Which importance score picks the best cubic operators

Example 1: hydrazine with the three bonds at N2 each 16° out of plane, in 6-31G

Hydrazine (H₄N₂, SMILES NN, with its heavy atoms numbered from the left), with the three bonds at N2 each 16° out of plane. Its nuclei are fixed at these points, in Å:
N1 0.09 0.151 −0.7
N2 −0.218 −0.085 0.671
H3 1.094 0.163 −0.888
H4 −0.327 −0.599 −1.245
H5 −0.198 0.784 1.197
H6 0.328 −0.812 1.138
We keep 14 electrons in 24 localized RHF/6-31G orbitals, and freeze 4 core electrons. Filled in Hartree–Fock: 1 = sp(N1), 2 = σ(N1–N2), 3 = σ(N1–H3), 4 = σ(N1–H4), 5 = sp(N2), 6 = σ(N2–H5), 7 = σ(N2–H6). Empty: 8 = σ*(N1–N2), 9 = σ*(N1–H3), 10 = σ*(N1–H4), 11 = σ*(N2–H5), 12 = σ*(N2–H6). Outer (empty, and beyond the valence shells): 13–16 = s, px, py, pz on N1; 17–20 = s, px, py, pz on N2; 21 = s on H3; 22 = s on H4; 23 = s on H5; 24 = s on H6.

H is the Hamiltonian in these orbitals, defined by its integrals rounded to doubles, and E₀ is its lowest singlet energy, in this finite basis and not the continuum. Energies are in millihartree, measured from the Hartree–Fock energy, rounded to −111.11901 hartree. Hartree–Fock means the solution that our iterations reach, which need not be the lowest. Bounds are proved, rounding errors included, and other numbers are only computed. The bounds are rounded outwards, and the windows between them come from the printed numbers. A solve can stop short of its optimum, usually by under 0.1 millihartree, so two solves of the same program can differ slightly.

A lower bound L comes from a semidefinite program that writes H − L as a sum of squares, plus terms that vanish at this electron number and spin. The P, Q and G conditions supply the squares O†O in which O is a sum of terms a_p a_q (P), of terms a†_p a†_q (Q), or of terms a†_p a_q and a constant (G). The T2′ condition supplies (C + u)†(C + u) + (C + v)(C + v)†, whose three-body parts cancel. Here C is a sum of cubic terms a†_p a_q a_r, and u and v are sums of single annihilators. We use the doublet part of T2′, in which C has spin ½ and is a sum of terms E_pq a_r, where E_pq = a†_p↑ a_q↑ + a†_p↓ a_q↓. The dual program minimizes the energy over one- and two-electron density matrices that give the vanishing terms a zero mean and no allowed square a negative one. No real state need have these relaxed density matrices. A square's mean is a quadratic form in its coefficients, so each condition says that this form's matrix has no negative eigenvalue. To write it, we normal-order the terms with respect to Hartree–Fock, and count distinct products of spin-orbital operators as orthonormal.

An upper bound comes from a trial state, for which we try two or more choices of orbitals and starting point, suggested by a rough solve with T2′, and keep the most promising. Apart from the bound, we compute the state's second-order perturbation correction, from a random sample of its terms if there are too many to sum.

A selected-CI trial state of about 1 million determinants in localized orbitals gives E₀ ≤ −245.5, and second-order perturbation theory would lower its energy by 1.2. P, Q and G give E₀ ≥ −311.2, so the window between the bounds is 65.7 wide.

The whole T2′ matrix has rows for 24³ = 13824 index triples pqr. It gives E₀ ≥ −248.5, a window of 3.0. We now start from no triples, and add them in batches. In each round every score below proposes the remaining triples that it ranks highest, we solve with each proposal, and we keep the one that gains most. The batches' sizes are drawn at random, first as 2% to 4% of all triples and then as 45% to 90% of those that we have, and rounded to one figure. We stop once we have 97% of the whole matrix's gain, or when the next batch, before rounding, would take us past 70% of its triples. The triples pqr and prq go together, with the larger of their scores. We work out the scores with energies in hartree, and add 10⁻⁷ d_p d_q d_r to break ties. Here d_p is how far the trial state's occupation of p lies from Hartree–Fock's, and Γ_ps,qr = Σ_στ ⟨a†_pσ a†_sτ a_rτ a_qσ⟩ is the two-electron density matrix.
- least change: the least of d_p, d_q and d_r.
- median change: the median of d_p, d_q and d_r.
- occupied annihilators: how many of q and r are occupied in Hartree–Fock.
- trial Γ: the sum of Γ_ps,qr² over s in the trial state, for p and s different from q and r.
- eigenvectors: the squared coefficient of the triple in the ten lowest eigenvectors of the whole T2′ matrix at the present relaxed density matrices, each weighted by the size of its eigenvalue, and averaged over pqr and prq.
- weighted eigenvectors: the triple's diagonal element in the whole T2′ matrix at the present relaxed density matrices, times its squared coefficient in the ten lowest eigenvectors, each weighted by the size of its eigenvalue, and averaged over pqr and prq.
- random: a random number.

In order of the orbitals, d = 0.024, 0.039, 0.028, 0.028, 0.024, 0.027, 0.028, 0.037, 0.025, 0.024, 0.023, 0.025, 0.004, 0.005, 0.013, 0.005, 0.004, 0.015, 0.005, 0.004, 0.002, 0.002, 0.002, 0.002.

Before trying a change, we find the lowest and the fifth-lowest eigenvalue of the enlarged T2′ matrix at the present relaxed density matrices, in thousandths. A negative eigenvalue is a violation, and any above −0.05 is shown as 0. For each proposal we also give its two highest triples, and its commonest patterns. A pattern such as e†ff says that p is an empty valence orbital and q and r are filled, and o is outer.

Round 1, with a batch of at most 500 triples.
score | highest triples | patterns | lowest eigenvalue | fifth
least change | (2,2,2) (2,8,2) | f†fe 30%, f†ff 25%, e†fe 17% | −4.2 | −3.1
median change | (2,2,2) (2,8,2) | f†fe 16%, f†ff 14%, f†fo 12% | −4.0 | −3.0
occupied annihilators | (2,2,2) (8,2,2) | f†ff 60%, e†ff 40% | −8.1 | −3.1
trial Γ | (2,8,8) (8,2,2) | f†eo 31%, o†ff 24%, e†ff 18% | −11.3 | −4.3
eigenvectors | (8,8,2) (2,8,8) | f†ff 33%, f†fe 29%, e†fe 20% | −10.4 | −5.9
weighted eigenvectors | (2,8,8) (8,2,2) | e†ff 21%, f†eo 18%, f†ee 17% | −17.2 | −10.4
random | (12,22,14) (12,5,3) | o†fo 16%, f†fo 12% | 0 | 0
Gains (here and below, from the unrounded bounds), largest first: weighted eigenvectors 16.1, trial Γ 8.1, eigenvectors 5.5, occupied annihilators 2.4, median change 0.74, least change 0.68, random 0.00.
The best proposal makes 500 triples and gives E₀ ≥ −295.0, a window of 49.5.

Round 2, with a batch of at most 400 triples.
score | highest triples | patterns | lowest eigenvalue | fifth
least change | (3,2,2) (2,8,3) | f†fe 36%, f†ff 24%, e†fe 21% | −4.1 | −2.2
median change | (3,2,2) (7,2,2) | f†fe 19%, f†fo 16%, f†ff 12% | −3.0 | −2.1
occupied annihilators | (3,2,2) (7,2,2) | f†ff 66%, e†ff 32% | −4.3 | −2.5
trial Γ | (9,3,1) (10,4,1) | o†ff 27%, f†eo 27%, f†oo 11% | −3.7 | −2.8
eigenvectors | (7,7,3) (3,7,3) | f†fe 34%, f†ff 29%, e†fe 24% | −5.3 | −3.8
weighted eigenvectors | (7,7,3) (3,7,3) | f†eo 47%, f†oo 15%, o†ff 13% | −6.7 | −4.5
random | (13,18,4) (19,11,3) | o†oo 14%, o†fo 13%, o†eo 11% | −1.4 | −0.9
Gains, largest first: trial Γ 13.2, weighted eigenvectors 11.4, eigenvectors 5.2, median change 4.4, occupied annihilators 3.1, least change 2.8, random 2.0.
The best proposal makes 899 triples and gives E₀ ≥ −281.8, a window of 36.3.

Round 3, with a batch of at most 700 triples.
score | highest triples | patterns | lowest eigenvalue | fifth
least change | (3,2,2) (3,8,2) | f†ff 37%, f†fe 36%, e†fe 15% | −5.5 | −3.6
median change | (3,2,2) (7,2,2) | f†fo 22%, f†fe 17%, f†ff 15% | −3.3 | −2.3
occupied annihilators | (3,2,2) (7,2,2) | o†ff 47%, f†ff 38%, e†ff 15% | −4.4 | −3.7
trial Γ | (12,8,7) (13,3,2) | f†eo 34%, f†oo 19%, o†ff 19% | −3.0 | −2.3
eigenvectors | (7,7,3) (3,7,3) | f†ff 30%, f†fe 29%, e†fe 16% | −5.8 | −4.4
weighted eigenvectors | (6,18,18) (3,15,15) | f†eo 25%, f†oo 19%, f†ff 16% | −7.1 | −4.6
random | (4,15,4) (16,20,10) | o†fo 15%, o†oo 15%, o†eo 11% | −2.4 | −1.0
Gains, largest first: weighted eigenvectors 11.3, occupied annihilators 10.8, trial Γ 10.7, eigenvectors 8.1, least change 6.1, median change 5.8, random 3.0.
The best proposal makes 1598 triples and gives E₀ ≥ −270.5, a window of 25.0.

Round 4, with a batch of at most 800 triples.
score | highest triples | patterns | lowest eigenvalue | fifth
least change | (3,2,2) (2,3,3) | f†fe 40%, e†fe 22%, f†ff 20% | −2.0 | −1.3
median change | (3,2,2) (7,2,2) | f†fo 27%, f†fe 16%, f†ff 13% | −1.4 | −1.0
occupied annihilators | (3,2,2) (7,2,2) | o†ff 50%, f†ff 20%, f†fe 13% | −2.2 | −1.6
trial Γ | (12,8,7) (15,8,1) | f†eo 25%, o†ff 24%, f†oo 14% | −1.8 | −1.2
eigenvectors | (2,11,6) (8,11,6) | o†fo 17%, f†fe 16%, f†ff 11% | −2.8 | −2.1
weighted eigenvectors | (7,2,2) (13,2,2) | f†eo 18%, f†oo 17%, f†fe 14% | −3.1 | −2.2
random | (2,19,9) (10,23,6) | o†fo 17%, o†oo 13%, f†fo 10% | −0.8 | −0.6
Gains, largest first: weighted eigenvectors 7.9, trial Γ 7.6, eigenvectors 7.1, occupied annihilators 6.9, median change 4.1, least change 3.2, random 2.3.
The best proposal makes 2397 triples and gives E₀ ≥ −262.6, a window of 17.1.

Round 5, with a batch of at most 2000 triples.
score | highest triples | patterns | lowest eigenvalue | fifth
least change | (3,7,2) (7,3,2) | f†fo 15%, f†fe 13%, e†fo 10% | −1.5 | −1.1
median change | (4,2,2) (2,18,2) | f†fo 30%, o†fe 13%, e†fo 12% | −1.4 | −1.0
occupied annihilators | (4,2,2) (3,7,2) | f†fo 23%, o†ff 18%, e†fo 14% | −1.8 | −1.2
trial Γ | (16,7,2) (20,3,2) | f†oo 23%, o†ff 18%, f†eo 14% | −1.5 | −1.3
eigenvectors | (20,12,8) (14,9,8) | o†fo 29%, e†fo 15%, o†eo 12% | −2.0 | −1.7
weighted eigenvectors | (9,16,3) (15,10,10) | f†oo 14%, f†fo 12% | −2.0 | −1.8
random | (14,12,6) (18,18,11) | o†fo 17%, o†oo 15%, o†eo 13% | −1.0 | −0.8
Gains, largest first: weighted eigenvectors 8.9, eigenvectors 8.3, trial Γ 7.5, occupied annihilators 6.2, median change 4.5, random 4.0, least change 3.9.
The best proposal makes 4397 triples and gives E₀ ≥ −253.7, a window of 8.2.

Round 6, with a batch of at most 3000 triples.
score | highest triples | patterns | lowest eigenvalue | fifth
least change | (4,7,2) (4,8,7) | f†fo 16%, e†fo 13%, o†fo 13% | −0.8 | −0.6
median change | (2,21,2) (2,24,2) | f†fo 31%, e†fo 19%, o†fe 17% | −0.7 | −0.6
occupied annihilators | (4,7,2) (3,6,2) | f†fo 30%, e†fo 23%, o†fe 20% | −0.9 | −0.6
trial Γ | (8,6,3) (8,7,4) | f†fo 19%, o†fo 17%, e†fo 14% | −0.8 | −0.7
eigenvectors | (13,13,1) (21,21,3) | o†fo 35%, o†eo 21%, e†fo 18% | −1.0 | −0.9
weighted eigenvectors | (23,11,5) (17,19,5) | o†fo 19%, o†eo 12%, e†fo 12% | −1.0 | −0.9
random | (10,22,1) (1,17,3) | o†fo 20%, o†oo 18%, o†eo 14% | −0.6 | −0.5
Gains, largest first: weighted eigenvectors 4.3, trial Γ 3.6, eigenvectors 3.4, occupied annihilators 3.0, median change 2.7, least change 2.5, random 2.5.
The best proposal makes 7396 triples and gives E₀ ≥ −249.4, a window of 3.9.

So 54% of the triples gain 61.8 of the possible 62.7, or 99%.

Example 2: isodiazene with its N1–N2 bond stretched to 1.60 Å, in 6-31G

The definitions and methods carry over from above, with every symbol now referring to this example.

Isodiazene (H₂N₂, SMILES [NH2+]=[N-], with its heavy atoms numbered from the left), with its N1–N2 bond stretched from 1.19 to 1.60 Å. Its nuclei are fixed at these points, in Å:
N1 0 0 −0.626
N2 0 0 0.974
H3 0 −0.876 −1.221
H4 0 0.876 −1.221
We keep 12 electrons in 20 localized RHF/6-31G orbitals, and freeze 4 core electrons. Filled in Hartree–Fock: 1 = σ(N1–N2), 2 = πx(N1–N2), 3 = σ(N1–H3), 4 = σ(N1–H4), 5 = s(N2), 6 = py(N2). Empty: 7 = σ*(N1–N2), 8 = πx*(N1–N2), 9 = σ*(N1–H3), 10 = σ*(N1–H4). Outer (empty, and beyond the valence shells): 11–14 = s, px, py, pz on N1; 15–18 = s, px, py, pz on N2; 19 = s on H3; 20 = s on H4.

Energies are in millihartree, measured from the Hartree–Fock energy, rounded to −109.82825 hartree.

A selected-CI trial state of about 500,000 determinants in localized orbitals gives E₀ ≤ −259.1, and second-order perturbation theory would lower its energy by 0.69. P, Q and G give E₀ ≥ −330.5, so the window between the bounds is 71.4 wide.

The whole T2′ matrix has rows for 20³ = 8000 index triples pqr. It gives E₀ ≥ −263.6, a window of 4.5. We now start from no triples, and add them in batches.
- product: d_p d_q d_r.
- integrals: the sum of (pq|sr)² over s ≠ r.
- relaxed Γ: the sum of Γ_ps,qr² over s in the present relaxed density matrices, for p and s different from q and r.

In order of the orbitals, d = 0.071, 0.170, 0.031, 0.031, 0.038, 0.047, 0.078, 0.183, 0.030, 0.030, 0.003, 0.013, 0.006, 0.005, 0.010, 0.004, 0.019, 0.004, 0.002, 0.002.

Round 1, with a batch of at most 200 triples.
score | highest triples | patterns | lowest eigenvalue | fifth
product | (8,8,8) (2,8,8) | f†fe 25%, e†fe 22%, f†ff 16% | −13.6 | −7.1
occupied annihilators | (8,2,2) (2,2,2) | f†ff 54%, e†ff 42% | −1.4 | 0
integrals | (1,7,7) (7,7,1) | f†ff 17%, f†fe 16%, f†fo 16% | −9.9 | −2.7
relaxed Γ | (2,8,7) (8,2,2) | e†ff 32%, f†ee 27%, o†ff 16% | −11.4 | −4.6
trial Γ | (2,8,7) (8,2,2) | f†eo 23%, e†ff 23%, f†ee 21% | −8.9 | −0.7
weighted eigenvectors | (8,2,2) (2,8,8) | e†ff 26%, f†ee 19%, f†ff 14% | −26.5 | −12.4
random | (3,18,15) (16,17,2) | o†oo 16%, o†fo 13%, f†fo 12% | 0 | 0
Gains (here and below, from the unrounded bounds), largest first: weighted eigenvectors 5.9, relaxed Γ 3.0, integrals 1.9, trial Γ 1.5, product 0.88, occupied annihilators 0.03, random 0.01.
The best proposal makes 200 triples and gives E₀ ≥ −324.7, a window of 65.6.

Round 2, with a batch of at most 100 triples.
score | highest triples | patterns | lowest eigenvalue | fifth
product | (6,8,8) (8,5,2) | f†fe 28%, e†fe 16%, f†ff 15% | −5.5 | −2.7
occupied annihilators | (8,5,2) (8,1,1) | f†ff 61%, e†ff 35% | −7.6 | −1.1
integrals | (5,7,5) (5,8,5) | f†fo 24%, f†fe 22%, f†ff 15% | −6.3 | −3.8
relaxed Γ | (6,8,8) (8,5,2) | f†eo 26%, o†ff 24%, f†ee 21% | −4.5 | −3.6
trial Γ | (6,8,8) (8,5,2) | f†eo 32%, o†ff 24%, f†ee 15% | −4.9 | −2.7
weighted eigenvectors | (5,8,5) (1,7,2) | f†eo 18%, f†ff 13%, f†fe 12% | −10.5 | −5.0
random | (7,15,14) (20,12,5) | o†fo 18%, o†eo 16%, f†oo 14% | −2.8 | −0.6
Gains, largest first: weighted eigenvectors 6.8, integrals 4.6, relaxed Γ 4.0, trial Γ 3.1, product 1.5, occupied annihilators 1.5, random 0.90.
The best proposal makes 300 triples and gives E₀ ≥ −317.9, a window of 58.8.

Round 3, with a batch of at most 300 triples.
score | highest triples | patterns | lowest eigenvalue | fifth
product | (8,7,7) (4,8,8) | f†fe 27%, e†fe 17%, f†ff 17% | −5.0 | −2.2
occupied annihilators | (8,1,1) (4,2,2) | f†ff 55%, e†ff 25%, o†ff 20% | −5.8 | −3.5
integrals | (5,7,5) (10,10,4) | f†fo 18%, o†eo 15%, e†eo 13% | −5.8 | −3.9
relaxed Γ | (7,5,2) (5,8,7) | o†ff 28%, f†eo 23%, f†oo 15% | −8.5 | −5.4
trial Γ | (17,6,2) (17,6,5) | o†ff 26%, f†eo 24%, f†oo 14% | −6.9 | −4.9
weighted eigenvectors | (4,8,8) (3,8,8) | f†eo 21%, f†fe 13%, f†oo 11% | −15.0 | −6.3
random | (1,20,17) (4,19,2) | o†eo 15%, o†fo 14%, o†oo 12% | −2.9 | −1.2
Gains, largest first: weighted eigenvectors 17.0, relaxed Γ 14.6, trial Γ 13.1, integrals 9.8, occupied annihilators 4.5, product 2.3, random 1.7.
The best proposal makes 600 triples and gives E₀ ≥ −300.9, a window of 41.8.

Round 4, with a batch of at most 400 triples.
score | highest triples | patterns | lowest eigenvalue | fifth
product | (8,7,7) (2,7,7) | f†fe 25%, e†fe 20%, f†ff 19% | −3.9 | −1.7
occupied annihilators | (8,1,1) (4,2,2) | o†ff 47%, f†ff 36%, e†ff 16% | −3.2 | −2.0
integrals | (10,10,4) (9,9,3) | o†fo 21%, f†fo 18%, o†eo 14% | −5.0 | −2.9
relaxed Γ | (17,6,5) (5,17,15) | o†ff 30%, f†eo 26%, f†oo 13% | −3.7 | −2.9
trial Γ | (17,6,5) (5,17,15) | f†eo 26%, o†ff 24%, f†oo 17% | −3.1 | −2.6
weighted eigenvectors | (8,16,15) (11,2,2) | e†fe 12%, f†ff 12%, f†fo 10% | −5.8 | −4.4
random | (2,13,6) (11,12,8) | o†oo 15%, o†fo 14%, o†eo 10% | −2.4 | −1.2
Gains, largest first: relaxed Γ 12.1, weighted eigenvectors 11.8, integrals 11.1, trial Γ 11.0, occupied annihilators 5.6, random 3.5, product 2.5.
The best proposal makes 1000 triples and gives E₀ ≥ −288.7, a window of 29.6.

Round 5, with a batch of at most 900 triples.
score | highest triples | patterns | lowest eigenvalue | fifth
product | (8,7,1) (9,8,8) | f†fe 17%, f†ff 14%, e†fe 12% | −5.5 | −3.9
occupied annihilators | (4,2,2) (3,2,2) | o†ff 22%, f†fe 18%, f†ff 16% | −4.8 | −3.6
integrals | (10,10,4) (9,9,3) | o†fo 18%, o†oo 15%, f†fo 14% | −5.4 | −3.4
relaxed Γ | (2,13,13) (13,2,2) | f†oo 23%, f†eo 17%, o†ff 17% | −4.7 | −2.7
trial Γ | (6,17,12) (5,15,2) | f†eo 20%, f†oo 16%, o†ff 13% | −3.4 | −2.2
weighted eigenvectors | (1,6,1) (12,8,8) | f†fe 13%, f†ff 12%, f†fo 12% | −7.2 | −4.9
random | (13,10,4) (13,6,4) | o†fo 16%, o†oo 14%, o†eo 12% | −2.5 | −1.8
Gains, largest first: integrals 14.6, weighted eigenvectors 13.7, relaxed Γ 8.6, trial Γ 8.6, occupied annihilators 8.3, product 7.8, random 4.8.
The best proposal makes 1899 triples and gives E₀ ≥ −274.2, a window of 15.1.

Round 6, with a batch of at most 1000 triples.
score | highest triples | patterns | lowest eigenvalue | fifth
product | (8,7,1) (9,8,8) | f†fe 18%, f†ff 12%, e†fe 11% | −3.5 | −2.4
occupied annihilators | (7,6,2) (8,6,1) | o†ff 20%, f†fe 18%, f†fo 13% | −3.4 | −2.3
integrals | (16,16,4) (15,8,8) | o†oo 16%, o†fo 13% | −3.4 | −2.1
relaxed Γ | (17,6,3) (17,6,4) | f†oo 28%, f†eo 17%, o†ff 17% | −3.0 | −1.6
trial Γ | (6,17,12) (8,5,1) | f†oo 21%, f†eo 18%, o†ff 13% | −2.9 | −1.5
weighted eigenvectors | (9,8,8) (10,8,8) | f†fe 12%, f†fo 11%, o†fe 11% | −4.6 | −3.2
random | (9,17,5) (13,16,14) | o†fo 17%, f†fo 14%, o†oo 12% | −1.4 | −0.7
Gains, largest first: weighted eigenvectors 6.9, occupied annihilators 6.0, relaxed Γ 6.0, trial Γ 6.0, integrals 5.1, product 5.0, random 2.5.
The best proposal makes 2898 triples and gives E₀ ≥ −267.3, a window of 8.2.

Round 7, with a batch of at most 1000 triples.
score | highest triples | patterns | lowest eigenvalue | fifth
product | (6,8,7) (7,8,6) | f†fo 18%, o†fe 15%, e†fo 14% | −0.7 | −0.3
occupied annihilators | (7,6,2) (8,6,1) | f†fo 26%, o†fe 20%, e†fo 19% | −0.8 | −0.4
integrals | (16,16,4) (13,7,4) | o†oo 23%, o†fo 20%, o†eo 13% | −0.6 | −0.5
relaxed Γ | (6,17,12) (14,3,2) | f†oo 29%, f†eo 13%, o†ff 12% | −0.5 | −0.4
trial Γ | (6,17,12) (1,15,8) | f†oo 24%, f†eo 14%, f†fo 13% | −0.5 | −0.4
weighted eigenvectors | (15,8,2) (13,2,2) | o†fo 18%, e†fo 17%, o†fe 12% | −0.9 | −0.7
random | (17,14,14) (10,16,1) | o†fo 22%, o†eo 14%, o†oo 14% | −0.3 | −0.2
Gains, largest first: weighted eigenvectors 2.5, trial Γ 2.3, relaxed Γ 2.2, occupied annihilators 1.9, integrals 1.8, product 1.3, random 0.87.
The best proposal makes 3897 triples and gives E₀ ≥ −264.8, a window of 5.7.

So 49% of the triples gain 65.7 of the possible 66.9, or 98%.

Example 3: nitrosamine with its H4–N1–N2–O dihedral at 30°, in 3-21G

The definitions and methods carry over from above, with every symbol now referring to this example.

Nitrosamine (H₂N₂O, SMILES NN=O, with its heavy atoms numbered from the left), turned about its N1–N2 bond so that the dihedral H4–N1–N2–O is 30° (from 0°). Its nuclei are fixed at these points, in Å:
N1 −0.01 0.131 −1.013
N2 0.091 −0.477 0.139
O −0.057 0.214 1.131
H4 0.242 1.114 −1.136
H5 −0.35 −0.403 −1.796
We keep 18 electrons in 28 localized RHF/3-21G orbitals, and freeze 6 core electrons. Filled in Hartree–Fock: 1 = p(N1), 2 = σ(N1–N2), 3 = σ(N1–H4), 4 = σ(N1–H5), 5 = sp(N2), 6 = σ(N2–O), 7 = π(N2–O), 8 = s(O), 9 = p(O). Empty: 10 = σ*(N1–N2), 11 = σ*(N1–H4), 12 = σ*(N1–H5), 13 = σ*(N2–O), 14 = π*(N2–O). Outer (empty, and beyond the valence shells): 15–18 = s, px, py, pz on N1; 19–22 = s, px, py, pz on N2; 23–26 = s, px, py, pz on O; 27 = s on H4; 28 = s on H5.

Energies are in millihartree, measured from the Hartree–Fock energy, rounded to −183.75385 hartree.

A selected-CI trial state of about 1 million determinants in localized orbitals gives E₀ ≤ −364.1, and second-order perturbation theory would lower its energy by 6.6. P, Q and G give E₀ ≥ −472.1, so the window between the bounds is 108.0 wide.

The whole T2′ matrix has rows for 28³ = 21952 index triples pqr. It gives E₀ ≥ −373.1, a window of 9.0. We now start from no triples, and add them in batches.
- product: d_p d_q d_r.
- integrals: the sum of (pq|sr)² over s ≠ r.
- discrepancy: the sum over s of the squared difference between the present relaxed Γ_ps,qr and the trial state's.

In order of the orbitals, d = 0.041, 0.029, 0.024, 0.024, 0.028, 0.029, 0.084, 0.014, 0.023, 0.037, 0.024, 0.021, 0.035, 0.112, 0.002, 0.009, 0.003, 0.003, 0.004, 0.004, 0.007, 0.003, 0.005, 0.006, 0.009, 0.006, 0.002, 0.002.

Round 1, with a batch of at most 500 triples.
score | highest triples | patterns | lowest eigenvalue | fifth
product | (14,14,14) (7,14,14) | f†fe 26%, e†fe 22%, e†ff 13% | −6.5 | −3.8
integrals | (8,14,8) (8,8,7) | o†fo 14%, f†fo 13%, o†eo 13% | −3.8 | −2.2
trial Γ | (7,14,14) (14,7,7) | e†ff 24%, f†eo 22%, o†ff 18% | −9.8 | −3.5
discrepancy | (5,9,5) (1,9,1) | f†fe 30%, f†ff 28%, e†ff 26% | −10.0 | −4.1
weighted eigenvectors | (7,14,14) (14,7,7) | e†ff 31%, f†ee 25% | −14.9 | −9.9
random | (19,18,16) (5,21,1) | o†fo 18%, o†eo 12%, o†oo 11% | 0 | 0
Gains (here and below, from the unrounded bounds), largest first: weighted eigenvectors 9.9, trial Γ 4.6, discrepancy 3.2, integrals 2.1, product 0.93, random 0.00.
The best proposal makes 499 triples and gives E₀ ≥ −462.2, a window of 98.1.

Round 2, with a batch of at most 300 triples.
score | highest triples | patterns | lowest eigenvalue | fifth
product | (10,14,14) (13,14,14) | f†fe 33%, e†fe 27%, f†ff 14% | −5.5 | −3.3
integrals | (8,14,8) (8,8,7) | o†eo 20%, f†fo 17%, o†fo 16% | −5.0 | −2.9
trial Γ | (21,5,5) (24,9,7) | o†ff 32%, f†eo 31%, f†oo 19% | −5.2 | −3.0
discrepancy | (1,9,1) (5,9,5) | f†fe 43%, f†ff 35%, e†ff 16% | −7.7 | −3.9
weighted eigenvectors | (8,13,10) (9,26,26) | f†eo 39%, f†fe 13%, f†oo 12% | −8.8 | −6.0
random | (26,26,22) (18,25,25) | o†fo 25%, f†fo 15%, o†oo 11% | −1.3 | −0.6
Gains, largest first: weighted eigenvectors 11.5, trial Γ 8.8, integrals 8.3, discrepancy 6.6, product 3.5, random 1.3.
The best proposal makes 798 triples and gives E₀ ≥ −450.7, a window of 86.6.

Round 3, with a batch of at most 500 triples.
score | highest triples | patterns | lowest eigenvalue | fifth
product | (13,14,7) (6,14,7) | f†fe 32%, e†fe 25%, f†ff 14% | −4.0 | −2.8
integrals | (8,14,8) (8,8,7) | o†fo 18%, f†fo 18%, o†eo 14% | −4.1 | −3.4
trial Γ | (21,5,5) (24,9,7) | o†ff 33%, f†eo 22%, f†oo 13% | −3.5 | −2.7
discrepancy | (7,9,7) (8,9,8) | f†fe 32%, f†ff 24%, e†ff 16% | −6.0 | −4.3
weighted eigenvectors | (7,24,23) (9,25,23) | f†eo 29%, f†ff 16%, f†oo 14% | −9.4 | −6.0
random | (16,16,10) (19,19,15) | o†fo 15%, o†eo 12%, f†fo 11% | −2.0 | −1.0
Gains, largest first: weighted eigenvectors 17.2, trial Γ 13.9, integrals 12.4, discrepancy 8.7, product 3.4, random 2.3.
The best proposal makes 1298 triples and gives E₀ ≥ −433.5, a window of 69.4.

Round 4, with a batch of at most 900 triples.
score | highest triples | patterns | lowest eigenvalue | fifth
product | (13,14,7) (12,14,14) | f†fe 29%, e†fe 20%, f†ff 19% | −4.1 | −2.6
integrals | (8,14,8) (8,8,7) | o†fo 19%, f†fo 16%, o†eo 12% | −3.3 | −2.5
trial Γ | (21,5,5) (23,9,8) | o†ff 32%, f†eo 19%, e†ff 14% | −3.5 | −2.5
discrepancy | (6,14,6) (8,14,8) | o†ff 26%, f†fe 23%, e†ff 14% | −4.0 | −2.8
weighted eigenvectors | (5,7,1) (9,24,24) | f†eo 26%, f†fe 17%, f†ff 13% | −5.5 | −4.5
random | (8,25,22) (26,17,16) | o†fo 17%, o†oo 14%, o†eo 11% | −1.4 | −1.0
Gains, largest first: trial Γ 18.0, integrals 17.0, weighted eigenvectors 13.2, discrepancy 11.9, product 4.4, random 3.3.
The best proposal makes 2197 triples and gives E₀ ≥ −415.5, a window of 51.4.

Round 5, with a batch of at most 2000 triples.
score | highest triples | patterns | lowest eigenvalue | fifth
product | (13,14,7) (12,14,14) | f†fe 25%, f†ff 21%, e†fe 14% | −5.0 | −3.9
integrals | (8,14,8) (8,8,7) | o†fo 19%, f†fo 14%, o†eo 14% | −4.0 | −3.1
trial Γ | (1,22,10) (9,10,8) | f†eo 21%, o†ff 20%, f†oo 18% | −3.0 | −2.6
discrepancy | (6,14,6) (3,14,3) | o†ff 25%, f†oo 16%, f†fe 15% | −4.1 | −3.2
weighted eigenvectors | (14,24,24) (7,26,26) | f†fe 20%, f†ff 19%, f†oo 13% | −6.5 | −5.5
random | (28,25,11) (17,20,3) | o†fo 18%, o†oo 13%, f†fo 12% | −1.8 | −1.5
Gains, largest first: integrals 22.0, weighted eigenvectors 16.9, trial Γ 15.5, discrepancy 14.7, product 11.2, random 6.3.
The best proposal makes 4197 triples and gives E₀ ≥ −393.5, a window of 29.4.

Round 6, with a batch of at most 3000 triples.
score | highest triples | patterns | lowest eigenvalue | fifth
product | (12,14,14) (3,14,7) | f†fe 19%, f†ff 17%, f†fo 11% | −3.9 | −3.3
integrals | (6,22,5) (10,17,17) | o†fo 15%, o†oo 14%, f†fo 13% | −2.9 | −2.2
trial Γ | (1,22,10) (9,10,8) | f†oo 22%, f†eo 21%, o†ff 20% | −2.7 | −1.9
discrepancy | (9,11,5) (9,11,8) | f†oo 31%, o†ff 25%, f†eo 15% | −2.8 | −2.3
weighted eigenvectors | (9,7,7) (9,14,7) | f†oo 17%, f†fe 17%, f†ff 16% | −4.5 | −4.0
random | (28,27,9) (21,22,16) | o†fo 17%, o†oo 13%, f†fo 13% | −1.5 | −1.1
Gains, largest first: trial Γ 13.3, discrepancy 12.1, weighted eigenvectors 12.1, integrals 9.9, product 9.8, random 5.1.
The best proposal makes 7196 triples and gives E₀ ≥ −380.1, a window of 16.0.

Round 7, with a batch of at most 6000 triples.
score | highest triples | patterns | lowest eigenvalue | fifth
product | (3,14,7) (11,14,7) | f†fo 23%, e†fo 14%, o†fe 14% | −2.7 | −2.0
integrals | (10,17,17) (28,28,5) | o†fo 20%, o†oo 16%, o†eo 12% | −2.4 | −1.9
trial Γ | (1,28,11) (4,16,2) | f†fo 18%, o†fo 15%, f†oo 14% | −2.5 | −1.9
discrepancy | (9,11,4) (9,11,3) | f†fo 22%, f†oo 14%, o†fe 13% | −2.7 | −2.0
weighted eigenvectors | (6,10,2) (6,7,1) | f†fo 22%, e†fo 10%, o†fe 10% | −2.8 | −2.2
random | (17,18,10) (18,10,8) | o†fo 22%, o†oo 15%, f†fo 12% | −1.6 | −1.2
Gains, largest first: trial Γ 6.1, integrals 6.0, weighted eigenvectors 6.0, product 5.7, discrepancy 5.7, random 3.9.
The best proposal makes 13195 triples and gives E₀ ≥ −374.1, a window of 10.0.

So 60% of the triples gain 98.0 of the possible 99.0, or 99%.